Effective mass along ∇x from the ground state's density, in a square lattice with plane group p4mm

In the infinite continuum, H = −∇² + (∇²√ρ)/√ρ has ground state √ρ, where

ρ = 1 + 0.3 C₁ − 0.3 C₂
C₁ = cos x + cos y
C₂ = cos 2x cos y + cos x cos 2y

For small k along ∇x the lowest band is φ|k|². Bound φ = m/m*, which is also a mean-field condensate's superfluid fraction at this density.

Bounds are rounded outwards (lower ones down, upper ones up). Percentages come from the printed numbers.

For periodic u, the state √ρ exp(iκ(x + u)) has energy κ²J, where J = ⟨ρ|∇(x + u)|²⟩ is a mean over the cell. The best u is exact to order κ², so φ = min J. Subdividing the cell proves 0.39 ≤ ρ ≤ 1.61, so φ ≥ 0.39. By Cauchy–Schwarz, any conserved current also gives a lower bound. A uniform one gives φ ≥ 1/⟨1/ρ⟩ ≥ 0.85, and straight streamlines (Leggett) the mean of each line's harmonic mean, φ ≥ 0.90. At fixed x, ρ averages to 1 + 0.3 cos x, so the best u(x) gives the harmonic mean of that, φ ≤ 0.954.

Any u has a residual r = ∇·ρ∇(x + u), and correcting it would lower J by exactly ⟨r (−∇·ρ∇)⁻¹ r⟩. Replacing ρ there by its extremes puts the minimum between J − R/0.39 and J − R/1.61, where R = ⟨r (−∇²)⁻¹ r⟩. These twelve waves are needed, with −∇²f = tf:

wave | t | mean square
f₁ = sin x | 1 | 1/2
f₂ = sin 2x cos y | 5 | 1/4
f₃ = sin x cos 2y | 5 | 1/4
f₄ = sin x cos y | 2 | 1/4
f₅ = sin 2x | 4 | 1/2
f₆ = sin 2x cos 2y | 8 | 1/4
f₇ = sin 3x cos y | 10 | 1/4
f₈ = sin x cos 3y | 10 | 1/4
f₉ = sin 4x | 16 | 1/2
f₁₀ = sin 3x cos 3y | 18 | 1/4
f₁₁ = sin 4x cos 2y | 20 | 1/4
f₁₂ = sin 2x cos 4y | 20 | 1/4

∇x·∇C₁ = −f₁ and ∇x·∇C₂ = −2 f₂ − f₃. So u = 0 has r = −0.3 f₁ + 0.6 f₂ + 0.3 f₃ and R = 0.3²×(1/2)/1 + 0.6²×(1/4)/5 + 0.3²×(1/4)/5 ≈ 0.06750, giving 0.826 ≤ φ ≤ 0.959, which gains nothing from below. Next vary u in f₁, f₂ and f₃.

−∇·(C₁∇f₁) = f₄ + f₅
−∇·(C₂∇f₁) = (1/2) f₄ + f₆ + (3/2) f₇
−∇·(C₁∇f₂) = (3/2) f₄ + 2 f₅ + 3 f₆ + (7/2) f₇
−∇·(C₂∇f₂) = (1/4) f₄ + (5/4) f₇ + (5/4) f₈ + 2 f₉ + (9/4) f₁₀ + (5/2) f₁₁
−∇·(C₁∇f₃) = (3/2) f₄ + 3 f₆ + (7/2) f₈
−∇·(C₂∇f₃) = −(1/4) f₄ + (1/2) f₅ + (5/4) f₇ − (5/4) f₈ + (9/4) f₁₀ + (5/2) f₁₂

With coefficients c₁, c₂ and c₃, J = 1 + 0.3 c₁ − 0.3 c₂ − 0.15 c₃ + 0.5 c₁² + 1.25 c₂² + 1.25 c₃². Near its minimum, u = −0.3 f₁ + 0.12 f₂ + 0.06 f₃ has J ≈ 0.93250 and
r = −0.0315 f₄ + 0.027 f₅ − 0.252 f₆ − 0.1935 f₇ − 0.0405 f₈ + 0.072 f₉ + 0.1215 f₁₀ + 0.09 f₁₁ + 0.045 f₁₂.
Then R ≈ 0.00367 (its largest parts being 54% from f₆, 26% from f₇ and 5.6% from f₁₀), so 0.9230 ≤ φ ≤ 0.9303. The best u has the symmetry of ∇x·∇ρ, and all such waves up to a cutoff give:

symmetrized waves in u | J ≤ | φ ≥ | φ ≤ | width/(1 − φ) | time
5 with t ≤ 5 | 0.9323 | 0.9233 | 0.9302 | 9.6% | 0.8 ms
11 with t ≤ 13 | 0.9290 | 0.9274 | 0.9286 | 1.7% | 0.6 ms
25 with t ≤ 32 | 0.928241 | 0.928187 | 0.928228 | 0.057% | 0.7 ms
56 with t ≤ 72 | 0.92821439 | 0.92821332 | 0.92821413 | 0.0011% | 0.9 ms

So 1.07733761 ≤ m*/m ≤ 1.07733856. Second order in ρ − 1 gives 1 − 0.06750, which is provably too high, by about 6.0% of 1 − φ.

Changing the modulation gives:

ρ | second order | certified φ
1 + 0.15 C₁ − 0.15 C₂ | 0.9831 | [0.9828, 0.9829]
1 − 0.3 C₂ | 0.9775 | [0.9767, 0.9768]
1 + 0.3 C₁ | 0.9550 | [0.9526, 0.9527]